Grand potential of free fermions on the bilayer kagome lattice with two types of bond at T = 1/2

The infinite bilayer kagome lattice has sites A to F in each cell (r₁,r₂). With a bare letter meaning cell 0, the bonds of type 1 are the translates of A–C, A–C(−1,0), A–E, A–E(0,−1), B–D, B–D(−1,0), B–F, B–F(0,−1), C–E, C–E(1,−1), D–F and D–F(1,−1); those of type 2 are the translates of A–B, C–D and E–F. Spinless fermions hop with the one-particle matrix h, whose elements are −2 on type 1 and −1 on type 2, with site energies 1 on A and −1 on B, C, D, E, F measured from the chemical potential. With Boltzmann's constant 1, bound W = −1/3 − T ln 2 − Ω, where Ω is the grand potential per site.

Bounds are rounded outwards (lower ones down, upper ones up), and the gaps between them come from the printed numbers.

Over h's eigenvalues ε, Ω = ⟨ε⟩/2 − T⟨ln 2cosh(ε/2T)⟩. So W is the mean of g(x) = (1/2) ln cosh(√x) over the spectrum of x = h². As a sum of T ln(1 + x/ν²) over Matsubara frequencies ν, g has derivatives of alternating sign. The largest absolute row sum of h is 10, so x ≤ 100.

Summing the squares in a row of hᵏ gives the diagonal of h²ᵏ.
At A, h²: 4×2² + 2×1² = 18; h⁴: 18² + 16×4² = 580; h⁶: 4×68² + 50² + 4×20² + 6×16² + 14² + 12×12² + 12×8² = 26824.
At B, h²: 4×2² + 2×1² = 18; h⁴: 18² + 4×8² + 12×4² = 772; h⁶: 82² + 4×80² + 50² + 8×28² + 4×20² + 2×16² + 8×12² + 12×8² = 45128.
At C and E, h²: 4×2² + 2×1² = 18; h⁴: 18² + 2×8² + 14×4² + 2² = 680; h⁶: 2×72² + 3×68² + 52² + 2×28² + 2×24² + 8×20² + 2×16² + 8×12² + 12×8² = 35296.
At D and F, h²: 4×2² + 2×1² = 18; h⁴: 18² + 4×8² + 12×4² + 2² = 776; h⁶: 84² + 4×80² + 52² + 8×28² + 2×24² + 4×16² + 8×12² + 12×8² = 45728.

For k = 0, 1, …, the moments mₖ = ⟨xᵏ⟩ begin 1, 18, 2132/3, 39000, 2551216, 553527584/3, 42553931840/3. The means of (100 − x)xᵏ begin 82, 3268/3, 96200/3, 1348784, 211837216/3, 4266275520.

A Gauss, Radau or Lobatto rule replaces the spectrum by a few weighted nodes with the same moments up to order K, fixing none, one or both ends of x's range as nodes. The others are the roots of a polynomial that is orthogonal under the weight which vanishes at those ends. The rule integrates a Hermite interpolant of g, whose remainder has one sign, so rules with a node at 0 give lower bounds and the others upper bounds.
K = 1: Lobatto gives (41/50) g(0) + (9/50) g(100), so W ≥ 0.837.
   Gauss gives g(18), so W ≤ 1.775.
K = 2: Radau gives (290/533) g(0) + (243/533) g(1066/27), so W ≥ 1.274.
   Radau gives 0.9456 g(1634/123) + (290/5333) g(100) ≈ 1.396 + 0.253, so W ≤ 1.649.
K = 3: Lobatto gives 0.4499 g(0) + 0.52443 g(29.44) + 0.025623 g(100) ≈ 0 + 1.241 + 0.119, so W ≥ 1.360.
   Gauss, from the roots of 435x² − 29484x + 221572, gives 0.8143 g(8.608) + 0.18574 g(59.171) ≈ 0.9135 + 0.6500, so W ≤ 1.564.
K = 4: Radau, from the roots of 55393x² − 5120406x + 82143048, gives 0.3572 g(0) + 0.5505 g(20.66) + 0.09233 g(71.78) ≈ 0 + 1.060 + 0.359, so W ≥ 1.419.
   Radau, from the roots of 405793x² − 21281906x + 124032448, gives 0.7302 g(6.679) + 0.2555 g(45.77) + 0.01429 g(100) ≈ 0.693 + 0.776 + 0.066, so W ≤ 1.535.

Gaps are relative to the last row's midpoint, W ≈ 1.48, and some odd K are skipped.
K | W ≥ | W ≤ | gap/W
5 | 1.439 | 1.511 | 4.9%
6 | 1.457 | 1.502 | 3.0%
7 | 1.464 | 1.494 | 2.0%
8 | 1.472 | 1.491 | 1.3%
10 | 1.4783 | 1.4861 | 0.53%
12 | 1.4801 | 1.4837 | 0.24%
14 | 1.4808 | 1.4824 | 0.11%
16 | 1.48120 | 1.48192 | 0.049%
18 | 1.48138 | 1.48173 | 0.024%
20 | 1.48147 | 1.48164 | 0.011%
These rules and 20 exact moments took 0.4 s. The high-temperature series begins 9/2 − 533/18 + 1300/3 − 2710667/315 ≈ −8197, with growing terms. At K = 8, knowing only x ≤ 200 gives W ≤ 1.493, and having no ceiling W ≤ 1.494, which multiply the gap by 1.1 and 1.2.

The derivatives of ½√x tanh(√x/2T) and of √x alternate too. At K = 20, the first gives the energy −2.1079 ≤ ⟨H − μN⟩ ≤ −2.1067 per site, hence for the entropy s = (⟨H − μN⟩ − Ω)/T, 0.1069 ≤ s ≤ 0.1097. The second gives −2.141 ≤ Ω ≤ −2.124 at T = 0.